Is there a gap in a qubit chain with the moves 001 ↔ 010 and 011 ↔ 101?

Each site of an infinite chain has the states |0⟩, |1⟩, and H = Σhᵢ, where hᵢ acts on 3 consecutive sites as P₁ + P₂ + (1/2)P₃, with orthogonal projectors on
P₁: 2|001⟩ − 3|010⟩
P₂: |011⟩ − 3|101⟩
P₃: |111⟩
Bound Δ, the infimum of the positive spectrum over all finite defects and domain walls between zero-energy states.

All bounds are rounded outwards (lower ones down, upper ones up). The percentage width comes from the printed bounds, as does the percentage after “at least”, which is rounded down.

The moves conserve the count N(1). Up to period 3, the repeating pattern on which no term acts is 0.

Upper bounds. H maps a finite defect in such patterns only to other shapes and positions of it, and any positive level among these is at least Δ (z is the Bloch phase per step, tried at ±1). A search of hundreds of defects for low levels gave this example:
- …000 1 000… only hops, in steps of 1. On it 13H = 13 − 6z − 6z⁻¹. At z = 1 this is 1/13.

On 4 sites, h₁+h₂ splits the strings on which it acts into connected classes:
0001 0010 0100: [[4,−6,0], [−6,13,−6], [0,−6,9]]/13, eigenvalues 0, 7/13, 19/13
0011 0101: [[53,−99], [−99,207]]/130, characteristic polynomial 130x² − 260x + 9, eigenvalues 0.0352, 1.96
0110 1001 1010: [[13,0,−39], [0,40,−60], [−39,−60,207]]/130, characteristic polynomial x(130x² − 260x + 49), eigenvalues 0, 0.211, 1.79
0111 1011 1101: [[6,−3,0], [−3,10,−3], [0,−3,9]]/10, characteristic polynomial 200x³ − 500x² + 372x − 81, eigenvalues 0.391, 0.777, 1.33
1110: 1/2
1111: 1

On 5 sites, h₁+h₂+h₃ has these lowest classes:
00001 00010 00100 01000: [[4,−6,0,0], [−6,13,−6,0], [0,−6,13,−6], [0,0,−6,9]]/13, characteristic polynomial x(x − 1)(169x² − 338x + 97), eigenvalues 0, (13 − 6√2)/13, 1, (13 + 6√2)/13
00011 00101 00110 01001 01010: [[53,−99,0,0,0], [−99,247,0,−60,0], [0,0,53,0,−99], [0,−60,0,130,−60], [0,0,−99,−60,297]]/130, eigenvalues 0.0328, 0.123, 0.836, 2.31, …
00111 01011 01101 10011 10101: [[118,−99,0,0,0], [−99,220,−39,0,0], [0,−39,130,0,−39], [0,0,0,53,−99], [0,0,−39,−99,324]]/130, eigenvalues 0.147, 0.400, 0.958, 2.21, …
01100 10001 10010 10100: [[13,0,0,−39], [0,40,−60,0], [0,−60,130,−60], [−39,0,−60,207]]/130, characteristic polynomial x(x − 1)(1690x² − 3380x + 277), eigenvalues 0, 0.0856, 1, 1.91
01110 10110 11001 11010: [[78,−39,0,0], [−39,130,0,−39], [0,0,40,−60], [0,−39,−60,207]]/130, characteristic polynomial 2600x⁴ − 9100x³ + 9716x² − 3459x + 324, eigenvalues 0.145, 0.432, 1.08, 1.85
01111 10111 11011 11101: [[11,−3,0,0], [−3,15,−3,0], [0,−3,10,−3], [0,0,−3,14]]/10, characteristic polynomial (x − 1)(2x − 3)(100x² − 250x + 127), eigenvalues (25 − 3√13)/20, 1, 3/2, (25 + 3√13)/20
11100: 1/2

Lower bounds. Let εₘ be the least nonzero level of m consecutive terms with open ends. Terms more than 2 apart commute, so their products are ≥ 0, and ‖h‖ ≤ 1. Squaring the block and adding its translates, as Knabe did, then gives Δ ≥ (mεₘ − 2²)/(m − 2), which no length below makes positive. More flexibly, a semidefinite program makes Σᵢⱼhᵢhⱼ/(m − |i − j|) − γΣhᵢ/m + Y⊗1 − 1⊗Y ≥ 0 on the block, where Y acts on the excited states of m − 1 terms, within each class of strings that they connect. Over all translates Y cancels and only distant products are missing, so H² ≥ γH and Δ ≥ γ.
m | largest matrix | εₘ ≥ | in the class of | unknowns in Y | γ | seconds
3 | 5 | 0.0327 | 00011 | 17 | fails (≈ −0.62) | 0.03
4 | 9 | 0.0313 | 000011 | 65 | fails (≈ −0.036) | 0.04
5 | 14 | 0.0159 | 0111000 | 219 | 0.0591 | 0.2
6 | 28 | 0.00635 | 01110000 | 749 | 0.0724 | 0.5
7 | 48 | 0.00266 | 011100000 | 2561 | 0.07674 | 5
8 | 90 | 0.00114 | 0111000000 | – | not run | 0.09
9 | 165 | 0.000501 | 01110000000 | – | not run | 0.2

What mattered at m = 6. Each version of that inequality is limited by a worst block state (uncertified), whose products at distance 0, 1, … add up to about the best γ, in units of its energy. With Y = 0 it has 7, 8, 19, 34, 13, 19% of its energy on successive terms, whereas Y forces equal shares.
version | % of its energy in the leading parts of h | products by distance | γ
Y = 0 | P₁: 80, P₂: 20 | 1.000, −0.399, −0.897, 0.005, 0.0004, ≈0 | none
no products beyond distance 2 | P₁: 63, P₂: 37, the rest: <1 | 1.000, −0.594, −0.630 | none
full | P₁: 89, P₂: 11 | 1.0000, −0.3295, −0.6033, 0.0023, 0.0015, 0.0015 | 0.0724

So 0.07674 ≤ Δ ≤ 1/13, a width of 0.24% of the upper bound. The level ε₉ ≤ 0.000502, with 3, 30, 38, 17, 7, 3, 1, 1, <1% of its energy on successive terms, lies at least 99% below Δ: the ends put it inside the bulk gap.